Exactly solvable pieces for the spin-1/2 Heisenberg model on the columnar dimer square lattice, J = (1/3, 3/4, 1)

Spins 1/2 sit on the infinite columnar dimer square lattice. Its 2D cell has two sites (A1, A2), and A2(−1,0) is A2 shifted by (−1,0) cells. Each cell's four bonds form three symmetry classes:
class 1, J₁ = 1/3: A1–A2 (making dimers)
class 2, J₂ = 3/4: A1–A2(−1,0) (making dimers)
class 3, J₃ = 1: A1–A1(0,1), A2–A2(0,1) (making chains)
H = Σ J Sᵢ·Sⱼ counts each bond once, with ħ = 1. Bound the ground-state energy per site, e.

Decimal bounds are rounded outwards (lower ones down, upper ones up). Gaps and percentages come from the printed numbers.

Let cₖ be the mean of ⟨S·S⟩ over class k. The classes have 1/2, 1/2 and 1 bonds per site, so e = (1/6)c₁ + (3/8)c₂ + c₃. An operator inequality on a small piece, averaged over its symmetry copies, constrains c₁, c₂ and c₃ in any state. Minimizing e under such constraints gives a lower bound. A piece's sites are numbered as listed, and a sum of spins shares its letter with its quantum number.

Single bonds allow −3/4 ≤ c₁, c₂, c₃ ≤ 1/4, so e ≥ −37/32, with the optimum c = (−3/4, −3/4, −3/4).

Stars.
(a) On the three-arm star {A1, A2, A1(0,1), A1(0,−1)}, K = S₂+S₃+S₄ and T = S₁+K give S₁·K = (1/2)T(T+1) − (1/2)K(K+1) − 3/8, with minimum −5/4 at (K, T) = (3/2, 1) (next −3/4 at (1/2, 0), then 1/4 at (1/2, 1)). Its bonds 1–2 (class 1) and 1–3, 1–4 (class 3) give c₁ + 2c₃ ≥ −5/4, which the last optimum's −9/4 violates.
(b) The three-arm star {A1, A1(0,1), A1(0,−1), A2(−1,0)} has the levels of (a). Its bonds 1–4 (class 2) and 1–2, 1–3 (class 3) give c₂ + 2c₃ ≥ −5/4, which the last optimum's −9/4 violates.
(c) On the four-arm star {A1, A2, A1(0,1), A1(0,−1), A2(−1,0)}, K = S₂+S₃+S₄+S₅ and T = S₁+K give S₁·K = (1/2)T(T+1) − (1/2)K(K+1) − 3/8, with minimum −3/2 at (K, T) = (2, 3/2) (next −1 at (1, 1/2), then 0 at (0, 1/2)). Its bonds 1–2 (class 1), 1–5 (class 2) and 1–3, 1–4 (class 3) give c₁ + c₂ + 2c₃ ≥ −3/2, which the last optimum's −3 violates.
By (a), (b) and (c), e = (1/8)(c₁ + 2c₃) + (1/3)(c₂ + 2c₃) + (1/24)(c₁ + c₂ + 2c₃) ≥ −5/32 − 5/12 − 1/16 = −61/96, now at c = (−1/4, −1/4, −1/2).

Complete multipartite pieces.
(d) On the square {A1, A2(0,1), A2, A1(0,1)} (opposite corners first), K = S₁+S₂, L = S₃+S₄ and T = K+L give K·L = (1/2)T(T+1) − (1/2)L(L+1) − (1/2)K(K+1), with minimum −2 at (K, L, T) = (1, 1, 0) (next −1 at (1, 1, 1)). Its bonds 1–3, 2–4 (class 1) and 1–4, 2–3 (class 3) give 2c₁ + 2c₃ ≥ −2, which the last optimum's −3/2 satisfies.
They gain nothing, as c = (−1/4, −1/4, −1/2) still satisfies both inequalities kept for these pieces. The other is 2c₂ + 2c₃ ≥ −2, from equal weights on the square {A1, A2(−1,1), A1(0,1), A2(−1,0)} (opposite corners first).

Trial states give upper bounds.
Put A2 down and A1 up, reversing with each step along the second axis. Then 1 of 1, 1 of 1 and 2 of 2 bonds are antiparallel, so c = (−1/4, −1/4, −1/4) and e ≤ −37/96 < −0.3854.
On each antiparallel bond of class 2 or 3, with i up and j down, now apply exp(−2iθ SˣᵢSʸⱼ), and write s = sin θ, u = cos θ. These gates commute, and a partner of spin S shortens a site's mean spin by u^(2S). Summing 2S over a site's partners gives m = 3. With g = uᵐ⁻¹, a gated bond's ⟨S·S⟩ is multiplied by gᵢgⱼ + s(gᵢ + gⱼ), and any other's by u^(2S) for each partner that its ends don't share:
  c₁ = −(1/4)u⁶
  c₂ = −(1/4)u⁴ − (1/2)su²
  c₃ = −(1/4)u⁴ − (1/2)su²
At s = 0.33, c ≈ (−0.17690, −0.34555, −0.34555) and e ≤ −0.5046.
Or isolate the bonds {A1, A1(0,1)} and {A2, A2(0,1)}, repeated by (1,0) and (0,2). Rotation-averaged ground states make all other bonds vanish. So e ≤ (−2 × 3/4)/4 = −3/8 = −0.375.

Each row keeps the pieces above it, except in the last column. Gaps run from the exact fractions above to the −0.5046 of the gated state, relative to its magnitude.
pieces added | inequalities kept for these pieces (the strongest for each left side) | e ≥ | gap | e ≥ from these and single bonds
single bonds | 6 | −1.1563 | 129% | −1.1563
stars | 8 | −0.6355 | 26% | −0.6355
complete multipartite pieces | 2 | −0.6355 | 26% | −0.8855
The last column also rests on:
  for complete multipartite pieces, e = (11/24)c₃ + (1/12)(2c₁ + 2c₃) + (3/16)(2c₂ + 2c₃) ≥ −11/32 − 1/6 − 3/8 = −85/96
Of the inequalities kept in all rows together, five aren't printed above, as no bound in the table needs them.

So −0.6355 ≤ e ≤ −0.5046. The gated state leaves slack 0.3820 in (a), 0.2134 in (b) and 0.2865 in (c). Multiplied by 1/8, 1/3 and 1/24, that is 36%, 54% and 9% of the gap of 0.1309 (99% in all, owing to rounding). With e ≤ −0.5046, single bonds and the lettered inequalities force c₁ ≥ −0.643; c₃ ≤ −0.147.

Varying J₂ alone also uses:
  2c₃ ≥ −1, from equal weights on the two-arm star {A1, A1(0,1), A1(0,−1)}
The bound is then a broken line:
J₂ | optimal c | e ≥
0 to 1 | (−1/4, −1/4, −1/2) | −13/24 − (1/8)J₂
1 to 2 | (−1/4, −3/4, −1/4) | −7/24 − (3/8)J₂